Concavity between exact solutions for a sextic potential on the line

(a) A particle on the line has H = −d²/dx² + V with V = 4x⁶ + 4x⁴ − 9x² (ħ²/2m = 1). E₀ is its lowest energy. Enclose E₀ using nearby potentials whose lowest states are known in closed form.
(b) As in (a), with V = 4x⁶ + 8x⁴ − 6x².
(c) As in (a), with V = 4x⁶ + 12x⁴ − x².

Bounds, including those on roots, are rounded outwards (lower ones down, upper ones up). Gaps and percentages come from the rounded numbers as printed.

(a) The ground state has no node, so work among even states. By symmetry all formulas are written for x > 0.

Let λ be the coefficient of x² in V, here −9. The lowest level E(λ) is a minimum of linear functions, so it is concave. With φ = e^(−x⁴/2 − x²/2),
  Hφ = [(λ + 5)x² + 1]φ
  H(x²φ) = [(λ + 13)x⁴ + 5x² − 2]φ
  H(x⁴φ) = [(λ + 21)x⁶ + 9x⁴ − 12x²]φ
At λ = −8N − 5, H keeps polynomials of degree N in x², times φ. The N + 1 eigenfunctions so found have at most N nodes in x > 0, so they are the lowest.

N = 0, λ = −5: E = 1.

N = 1, λ = −13: the matrix [[1, −2], [−8, 5]] has the characteristic polynomial E² − 6E − 11, with lowest root 3 − 2√5, between −1.4722 and −1.4721.

N = 2, λ = −21: the matrix [[1, −2, 0], [−16, 5, −12], [0, −8, 9]] has the characteristic polynomial E³ − 15E² − 69E + 339, with lowest root between −5.9863 and −5.9862.

The chord from N = 0 to 1 lies under the curve, so E₀ ≥ (1/2)(1) + (1/2)(−1.4722) ≥ −0.2361. The chord from N = 2 to 1, continued, lies over it: E₀ ≤ (3/2)(−1.4721) − (1/2)(−5.9863) ≤ 0.785.

A trial state does better. Take ψ = (1 + 8x²/3)φ with φ = e^(−2x²), so that ψ′/φ = 4x/3 − 32x³/3. Averaging over the normalized φ², ⟨xⁿ⁺²⟩/⟨xⁿ⟩ = (n + 1)/8, so ⟨x²⟩ = 1/8, ⟨x⁴⟩ = 3/64, ⟨x⁶⟩ = 15/512, ⟨x⁸⟩ = 105/4096 and ⟨x¹⁰⟩ = 945/32768. Then
  norm = ⟨64x⁴/9 + 16x²/3 + 1⟩ = 1/3 + 2/3 + 1 = 2
  kinetic = ⟨1024x⁶/9 − 256x⁴/9 + 16x²/9⟩ = 10/3 − 4/3 + 2/9 = 20/9
  potential = ⟨256x¹⁰/9 + 448x⁸/9 − 116x⁶/3 − 44x⁴ − 9x²⟩ = 105/128 + 245/192 − 145/128 − 33/16 − 9/8 = −427/192
and E₀ ≤ (20/9 − 427/192)/2 = −1/1152 < −0.0008.

So −0.2361 ≤ E₀ ≤ −0.0008, a gap of 7.8% of the zero-point energy (3.03). Numerically (uncertified) E₀ ≈ −0.06290. On the same scale the lower bound misses it by 5.7%, and the upper bounds 0.7850 and −0.0008 by 28% and 2.0%.

(b) Let λ be the coefficient of x² in V, here −6. With φ = e^(−x⁴/2 − x²),
  Hφ = [(λ + 2)x² + 2]φ
  H(x²φ) = [(λ + 10)x⁴ + 10x² − 2]φ
  H(x⁴φ) = [(λ + 18)x⁶ + 18x⁴ − 12x²]φ
At λ = −8N − 2, H keeps polynomials of degree N in x², times φ.

N = 0, λ = −2: E = 2.

N = 1, λ = −10: the matrix [[2, −2], [−8, 10]] has the characteristic polynomial E² − 12E + 4, with lowest root 6 − 4√2, between 0.3431 and 0.3432.

N = 2, λ = −18: the matrix [[2, −2, 0], [−16, 10, −12], [0, −8, 18]] has the characteristic polynomial E³ − 30E² + 108E + 408, with lowest root between −2.2568 and −2.2567.

The chord from N = 0 to 1 lies under the curve, so E₀ ≥ (1/2)(2) + (1/2)(0.3431) ≥ 1.1715. The chord from N = 2 to 1, continued, lies over it: E₀ ≤ (3/2)(0.3432) − (1/2)(−2.2568) ≤ 1.6432.

A trial state does better. Take ψ = (1 + 5x²/2)φ with φ = e^(−5x²/2), so that ψ′/φ = −25x³/2. Averaging over the normalized φ², ⟨xⁿ⁺²⟩/⟨xⁿ⟩ = (n + 1)/10, so ⟨x²⟩ = 1/10, ⟨x⁴⟩ = 3/100, ⟨x⁶⟩ = 3/200, ⟨x⁸⟩ = 21/2000 and ⟨x¹⁰⟩ = 189/20000. Then
  norm = ⟨25x⁴/4 + 5x² + 1⟩ = 3/16 + 1/2 + 1 = 27/16
  kinetic = ⟨625x⁶/4⟩ = 75/32
  potential = ⟨25x¹⁰ + 70x⁸ + 13x⁶/2 − 22x⁴ − 6x²⟩ = 189/800 + 147/200 + 39/400 − 33/50 − 3/5 = −153/800
and E₀ ≤ (75/32 − 153/800)/(27/16) = 287/225 < 1.2756.

So 1.1715 ≤ E₀ ≤ 1.2756, a gap of 4.7% of the zero-point energy (2.22). Numerically (uncertified) E₀ ≈ 1.24927. On the same scale the lower bound misses it by 3.5%, and the upper bounds 1.6432 and 1.2756 by 18% and 1.2%.

(c) Let λ be the coefficient of x² in V, here −1. With φ = e^(−x⁴/2 − 3x²/2),
  Hφ = [(λ − 3)x² + 3]φ
  H(x²φ) = [(λ + 5)x⁴ + 15x² − 2]φ
  H(x⁴φ) = [(λ + 13)x⁶ + 27x⁴ − 12x²]φ
At λ = 3 − 8N, H keeps polynomials of degree N in x², times φ.

N = 0, λ = 3: E = 3.

N = 1, λ = −5: the matrix [[3, −2], [−8, 15]] has the characteristic polynomial E² − 18E + 29, with lowest root 9 − 2√13, between 1.7888 and 1.7889.

N = 2, λ = −13: the matrix [[3, −2, 0], [−16, 15, −12], [0, −8, 27]] has the characteristic polynomial E³ − 45E² + 403E − 63, with lowest root between 0.1591 and 0.1592.

The chord from N = 0 to 1 lies under the curve, so E₀ ≥ (1/2)(3) + (1/2)(1.7888) ≥ 2.3944. The chord from N = 2 to 1, continued, lies over it: E₀ ≤ (3/2)(1.7889) − (1/2)(0.1591) ≤ 2.6038.

A trial state does better. The state ψ = e^(−ax²/2) has ⟨xⁿ⁺²⟩/⟨xⁿ⟩ = (n + 1)/(2a), and kinetic energy a/2. So ⟨H⟩ = a/2 + 15/(2a³) + 9/a² − 1/(2a), which has a minimum near a = 3.56, and a = 4 gives E₀ ≤ 2 + 15/128 + 9/16 − 1/8 = 327/128 < 2.5547.

So 2.3944 ≤ E₀ ≤ 2.5547, a gap of 6.5% of the zero-point energy (2.45). Numerically (uncertified) E₀ ≈ 2.43222. On the same scale the lower bound misses it by 1.5%, and the upper bounds 2.6038 and 2.5547 by 7.0% and 5.0%.